Order of two Bloch levels at k = (0, 1/2, 0) in a monoclinic lattice with space group Pm

A particle in the infinite continuum has H = −∇² + V, with

V = 0.1 C₁ − 0.2 C₂ − 0.1 C₃ + 0.1 C₄
C₁ = cos x
C₂ = sin x
C₃ = sin(x − z)
C₄ = sin x cos y

The coordinates are the phases bᵢ·r of the cell's reciprocal basis, so ∇² = ∂x² + 0.5∂x∂z + 1.25∂y² + 1.5∂z², with energies in units of ħ²b₁²/2m. Reciprocal vectors G = (h, j, l) have integer entries, and |G|² = h² + 0.5hl + 1.25j² + 1.5l².

At Bloch vector k = (0, 1/2, 0), sector A is even under (x, y, z) → (x, −y, z). Sector B is odd under (x, −y, z). Bound their lowest levels, E_A and E_B, and Δ = E_B − E_A.

Bounds and percentage ranges are rounded outwards (lower limits down, upper ones up). Percentages, and bounds on Δ for this V, come from the printed numbers.

Term by term V ≥ −(0.1×1 + 0.2×1 + 0.1×1 + 0.1×1) = −0.5, and subdividing the cell proves V ≥ v = −0.417.

Sector A has symmetrized waves of kinetic energy 0.3125, 1.3125, 1.3125, …, of which eleven are needed.

function | kinetic energy t | mean square
f₁ = cos(y/2) | 0.3125 | 1/2
f₂ = cos x cos(y/2) | 1.3125 | 1/4
f₃ = sin x cos(y/2) | 1.3125 | 1/4
f₄ = cos(y/2) cos z | 1.8125 | 1/4
f₅ = sin(x − z) cos(y/2) | 2.3125 | 1/4
f₆ = cos(3y/2) | 2.8125 | 1/2
f₇ = sin x cos(3y/2) | 3.8125 | 1/4
f₈ = cos 2x cos(y/2) | 4.3125 | 1/4
f₉ = sin 2x cos(y/2) | 4.3125 | 1/4
f₁₀ = cos(2x − z) cos(y/2) | 4.8125 | 1/4
f₁₁ = cos 2x cos(3y/2) | 6.8125 | 1/4

C₁f₁ = f₂
C₂f₁ = f₃
C₃f₁ = f₅
C₄f₁ = (1/2) f₃ + (1/2) f₇
Vf₁ = 0.1 f₂ − 0.15 f₃ − 0.1 f₅ + 0.05 f₇
C₁f₃ = (1/2) f₉
C₂f₃ = (1/2) f₁ − (1/2) f₈
C₃f₃ = (1/2) f₄ − (1/2) f₁₀
C₄f₃ = (1/4) f₁ + (1/4) f₆ − (1/4) f₈ − (1/4) f₁₁
Vf₃ = −0.075 f₁ − 0.05 f₄ + 0.025 f₆ + 0.075 f₈ + 0.05 f₉ + 0.05 f₁₀ − 0.025 f₁₁

So f₁ has energy θ = 0.3125, and squared couplings (after normalization) w₂ = 0.1²/2 = 0.005, w₃ = 0.15²/2 = 0.01125, w₅ = 0.1²/2 = 0.005 and w₇ = 0.05²/2 = 0.00125. Orthogonal to f₁ and f₃, H ≥ t + v ≥ 1.3125 − 0.417 = 0.8955. So E = 0.2896 is a lower bound if the Schur complement of H − E on f₁ and f₃ is nonnegative. Each other function lowers that by at most the product of its couplings over t + v − E, which leaves 1/2 × [[a, b], [b, c]], with
a = 0.0229 − 0.005/0.6059 − 0.005/1.6059 − 0.00125/3.1059 ≥ 0.01113
c = 0.51145 − 0.00125/1.1059 − 0.000625/2.1059 − 0.0040625/3.6059 − 0.00125/4.1059 − 0.0003125/6.1059 ≥ 0.50854
b = −0.075
As a > 0 and ac ≥ b², E_A ≥ 0.2896. From above, f₁ + u f₃ has energy (0.3125 − 0.15 u + 0.65625 u²)/(1 + 0.5 u²), and u = 0.15 gives E_A ≤ 0.3014.

Sector B starts at t = 0.3125, 1.3125, 1.3125, …, of which eleven are needed.

function | t | mean square
g₁ = sin(y/2) | 0.3125 | 1/2
g₂ = sin x sin(y/2) | 1.3125 | 1/4
g₃ = cos x sin(y/2) | 1.3125 | 1/4
g₄ = sin(y/2) cos z | 1.8125 | 1/4
g₅ = sin(x − z) sin(y/2) | 2.3125 | 1/4
g₆ = sin(3y/2) | 2.8125 | 1/2
g₇ = sin x sin(3y/2) | 3.8125 | 1/4
g₈ = sin 2x sin(y/2) | 4.3125 | 1/4
g₉ = cos 2x sin(y/2) | 4.3125 | 1/4
g₁₀ = cos(2x − z) sin(y/2) | 4.8125 | 1/4
g₁₁ = cos 2x sin(3y/2) | 6.8125 | 1/4

C₁g₁ = g₃
C₂g₁ = g₂
C₃g₁ = g₅
C₄g₁ = −(1/2) g₂ + (1/2) g₇
Vg₁ = −0.25 g₂ + 0.1 g₃ − 0.1 g₅ + 0.05 g₇
C₁g₂ = (1/2) g₈
C₂g₂ = (1/2) g₁ − (1/2) g₉
C₃g₂ = (1/2) g₄ − (1/2) g₁₀
C₄g₂ = −(1/4) g₁ + (1/4) g₆ + (1/4) g₉ − (1/4) g₁₁
Vg₂ = −0.125 g₁ − 0.05 g₄ + 0.025 g₆ + 0.05 g₈ + 0.125 g₉ + 0.05 g₁₀ − 0.025 g₁₁

Here θ = 0.3125, and w₂ = 0.25²/2 = 0.03125, w₃ = 0.1²/2 = 0.005, w₅ = 0.1²/2 = 0.005 and w₇ = 0.05²/2 = 0.00125. Keeping g₁ and g₂, with E = 0.2707 below 1.3125 − 0.417:
a = 0.0418 − 0.005/0.6248 − 0.005/1.6248 − 0.00125/3.1248 ≥ 0.03032
c = 0.5209 − 0.00125/1.1248 − 0.000625/2.1248 − 0.0090625/3.6248 − 0.00125/4.1248 − 0.0003125/6.1248 ≥ 0.51664
b = −0.125
As a > 0 and ac ≥ b², E_B ≥ 0.2707. From above, g₁ + u g₂ has energy (0.3125 − 0.25 u + 0.65625 u²)/(1 + 0.5 u²), and u = 0.24 gives E_B ≤ 0.2822.

So far −0.0307 ≤ Δ ≤ −0.0074, which already puts B lower. Now let P project on a sector's n functions of least kinetic energy, listed above or not. Ritz's upper bound ignores the rest. Schur's lower bound keeps the couplings to them, but lowers V to −0.417 among them. Aronszajn's lowers W = V + 0.417 ≥ 0 to WP(PWP)⁻¹PW, and also bounds the second level, which Temple's inequality needs.

sector | n | Ritz (upper) | Schur | Aronszajn | Temple | (upper − best lower)/splitting | time
A | 1 | 0.313 | 0.282 | 0.284 | 0.273 | 151% | 4 ms
A | 3 | 0.2966 | 0.2929 | 0.2929 | 0.2900 | 19% | 4 ms
A | 7 | 0.29401 | 0.29354 | 0.29354 | 0.29255 | 2.5% | 4 ms
A | 16 | 0.293618 | 0.293591 | 0.293592 | 0.293506 | 0.14% | 5 ms
A | 37 | 0.29359420 | 0.29359416 | 0.29359416 | 0.29359389 | 0.00021% | 7 ms
B | 1 | 0.313 | 0.252 | 0.259 | 0.239 | 282% | 4 ms
B | 3 | 0.2775 | 0.2738 | 0.2738 | 0.2706 | 19% | 6 ms
B | 7 | 0.27499 | 0.27436 | 0.27437 | 0.27298 | 3.2% | 8 ms
B | 16 | 0.274468 | 0.274415 | 0.274416 | 0.274246 | 0.27% | 8 ms
B | 37 | 0.27442055 | 0.27442038 | 0.27442038 | 0.27441916 | 0.00089% | 8 ms

Hence −0.01917382 ≤ Δ ≤ −0.01917361, and B is lower. Among all the levels at this k (uncertified), E_A is band 2 and E_B is band 1.

First-order perturbation theory gives Δ = 0, missing the splitting. Second order gives 0.3125 − 0.01625/1 − 0.005/2 − 0.00125/3.5 ≈ 0.29339286 for A, which is provably too low, by 1.0% to 1.1% of |Δ|. For B it gives 0.3125 − 0.03625/1 − 0.005/2 − 0.00125/3.5 ≈ 0.27339286, which is provably too low, by about 5.4% of |Δ|.

By Hellmann–Feynman, ⟨C⟩ is a level's slope in that term's amplitude. Every term has mean 0 in f₁ and g₁. The means in the converged states are uncertified, and the last column is proved.

term | mean in state A | in state B | Δ without the term
C₁ | −0.10 | −0.09 | [−0.0194, −0.0193]
C₂ | 0.15 | 0.24 | [−0.000001, 0.000001]
C₃ | 0.05 | 0.05 | [−0.0192, −0.0191]
C₄ | 0.07 | −0.13 | [−0.000001, 0.000001]